Local-energy lower bounds in the M = 0⁺ sector of charges −1, −1, +1 with masses 4, 1, 12 in a plane

Particles 1, 2 and 3 have charges −1, −1, +1 and masses 4, 1, 12, and move in a continuous plane, with 1/r potentials. With ħ = 1,
H = p₁²/8 + p₂²/2 + p₃²/24 − 1/r₁ − 1/r₂ + 1/r₁₂,
where r₁ and r₂ are measured from particle 3 and p₃ = −p₁ − p₂.
The M = 0⁺ sector has angular momentum 0 and even parity under reflection. Its continuum starts at E∞ = −6, the 1s energy of the pair (1, 3), whose reduced mass is 3. Bound the bottom E₁ of its spectrum from below without knowing any higher level, with gaps relative to |E∞|.

Bounds are rounded outwards (lower ones down, upper ones up). Gaps come from the printed numbers, as does the final percentage, which is rounded up.

Barta's inequality. Take φ = exp(−S), which needn't be normalizable. Writing ψ = φf gives ⟨H⟩ = ∫ |φ|² Σᵢ|∇ᵢf|²/(2mᵢ) + ⟨Hφ/φ⟩, so E₁ is at least the infimum of the local energy Hφ/φ = V + Σᵢ(ΔᵢS − |∇ᵢS|²)/(2mᵢ). The poles of the potential V cancel if S's slope in each distance is exactly that pair's reduced mass times its attraction, divided by ½ (in a plane), here 3 × 1/0.5, (12/13) × 1/0.5 and −0.8 × 1/0.5. That gives S₀ = 6r₁ + (24/13)r₂ − 1.6r₁₂ and, with θᵢ the angle at particle i,
Hφ/φ = −614/65 + 2.4 cos θ₁ + (192/65) cos θ₂ − (12/13) cos θ₃.
This is least on a straight line, since a stationary triangle would need all three cosines' coefficients to share a strict sign. With particle 1, 2 or 3 in the middle it is −638/65, −142/13 or −206/65, so E₁ ≥ −142/13. Dropping the repulsion and p₃² gives −10, which is better. From above, 126 Hylleraas terms reach only −5.99986, so the bound is E₁ ≤ E∞ ≤ −6.00000.

Cubic corrections. Take S = S₀ + P/(ℓ² + r₁² + r₂²) with ℓ = 0.5, where the cubic P leaves those slopes unchanged wherever two particles meet. Hφ/φ is concave in P, so the best P solves a convex problem. Its terms were dropped one at a time, always the one least missed on a sample of triangles. The table admits them in the reverse order, and gives the best bound so far:
term added | E₁ ≥ | gap/|E∞|
r₁₂² | −142/13 | 0.82
r₂(r₁² − r₁₂²) | −142/13 | 0.82
r₁³ | −10.15 | 0.69
r₂³ | −8.29 | 0.38
r₁(r₂² − r₁₂²) | −7.73 | 0.29
r₁₂³ | −7.72 | 0.29
[r₁r₂(r₁ + r₂ − r₁₂) + r₁₂(r₁² + r₂²)/2] | −7.27 | 0.21
r₁₂(r₁² − r₂²) | −7.16 | 0.19
r₁² | −7.12 | 0.19
r₂² | −7.11 | 0.19
With all the terms, ℓ = 0.06 gives −8.35, ℓ = 0.2 gives −7.58 and ℓ = 1 gives −7.14.

Certificates. Clearing denominators turns Hφ/φ − E into a polynomial of degree 11, and its Bernstein coefficients are checked to be nonnegative on boxes of size and shape that cover all triangles, however large. With P's coefficients rounded, which can cost a little,
P = 0.46r₁₂² − 1.8r₁³ − 0.91r₂³ − 0.91r₂(r₁² − r₁₂²) proves E₁ ≥ −8.32;
P = 0.43r₁₂² − 0.89r₁³ − 0.82r₂³ − 0.32r₁(r₂² − r₁₂²) − 0.53r₂(r₁² − r₁₂²) proves E₁ ≥ −7.77;
P = 0.414r₁₂² − 1.87r₁³ − 1.61r₂³ − 0.994r₁₂³ − 1.54r₁(r₂² − r₁₂²) − 1.68r₂(r₁² − r₁₂²) − 0.259r₁₂(r₁² − r₂²) + 1.74[r₁r₂(r₁ + r₂ − r₁₂) + r₁₂(r₁² + r₂²)/2] proves E₁ ≥ −7.17. On a few triangles, the local energy of S₀ compares as follows with that for the last P, whose three parts use the unrounded slopes:
r₁, r₂, r₁₂ | Hφ/φ for S₀ | S's three slopes | V | terms linear in S | quadratic term | Hφ/φ
0.2, 0.4, 0.2 | −9.8 | 5.63, 0.798, −0.480 | −2.5 | 5.2 | −6.4 | −3.7
0.2, 0.4, 0.4 | −6.5 | 5.59, 0.999, −0.0356 | −5.0 | 4.9 | −5.8 | −5.9
0.2, 1, 0.8 | −9.8 | 5.81, 0.0755, 0.524 | −4.8 | 5.1 | −5.1 | −4.8
0.4, 0.2, 0.2 | −10.9 | 4.56, 1.71, −0.643 | −2.5 | 5.0 | −6.3 | −3.8
0.4, 0.6, 0.8 | −5.0 | 5.09, 0.932, 0.269 | −2.9 | 1.3 | −5.2 | −6.8
0.4, 2, 2 | −6.4 | 5.90, 0.0987, 0.408 | −2.5 | 2.3 | −6.0 | −6.2
1, 0.4, 0.8 | −8.7 | 3.75, 2.01, 0.0942 | −2.25 | 3.07 | −4.97 | −4.15
1.2, 1.6, 2 | −5.6 | 4.62, 0.793, 0.353 | −1.0 | 0.2 | −4.4 | −5.2

What holds the cubic bound down at ℓ = 0.5. The dual optimum (uncertified) is a distribution over the triangles where Hφ/φ is least. Each row merges nearby triangles and shows the heaviest:
weight | r₁, r₂, r₁₂
45% | 0.271, 0.560, 0.757
19% | ≈ 0, 0.499, 0.499 (flat)
18% | infinitely large, as 1.00 : 1.00 : ≈ 0 (flat)
10% | 0.113, 0.113, ≈ 0 (flat)
5% | infinitely large, as 1.00 : ≈ 0 : 1.00 (flat)
3% | 0.266, ≈ 0, 0.266 (flat)
< 1% | all others

Higher degrees. Take S = S₀ + P/(ℓ² + r₁² + r₂²)ⁿ, with P of degree 2n + 1 and ℓ from a coarse scan:
n | coefficients | ℓ | E₁ ≥ | gap/|E∞| | seconds
1 | 10 | 0.5 | −7.11 | 0.19 | 0.7
2 | 40 | 0.3 | −6.0344 | 0.0057 | 7
3 | 98 | 0.5 | −6.00177 | 3.0e-4 | 50
So −6.00177 ≤ E₁ ≤ −6.00000. That doesn't decide whether particle 2 binds, but any binding is under 0.030% of |E∞|.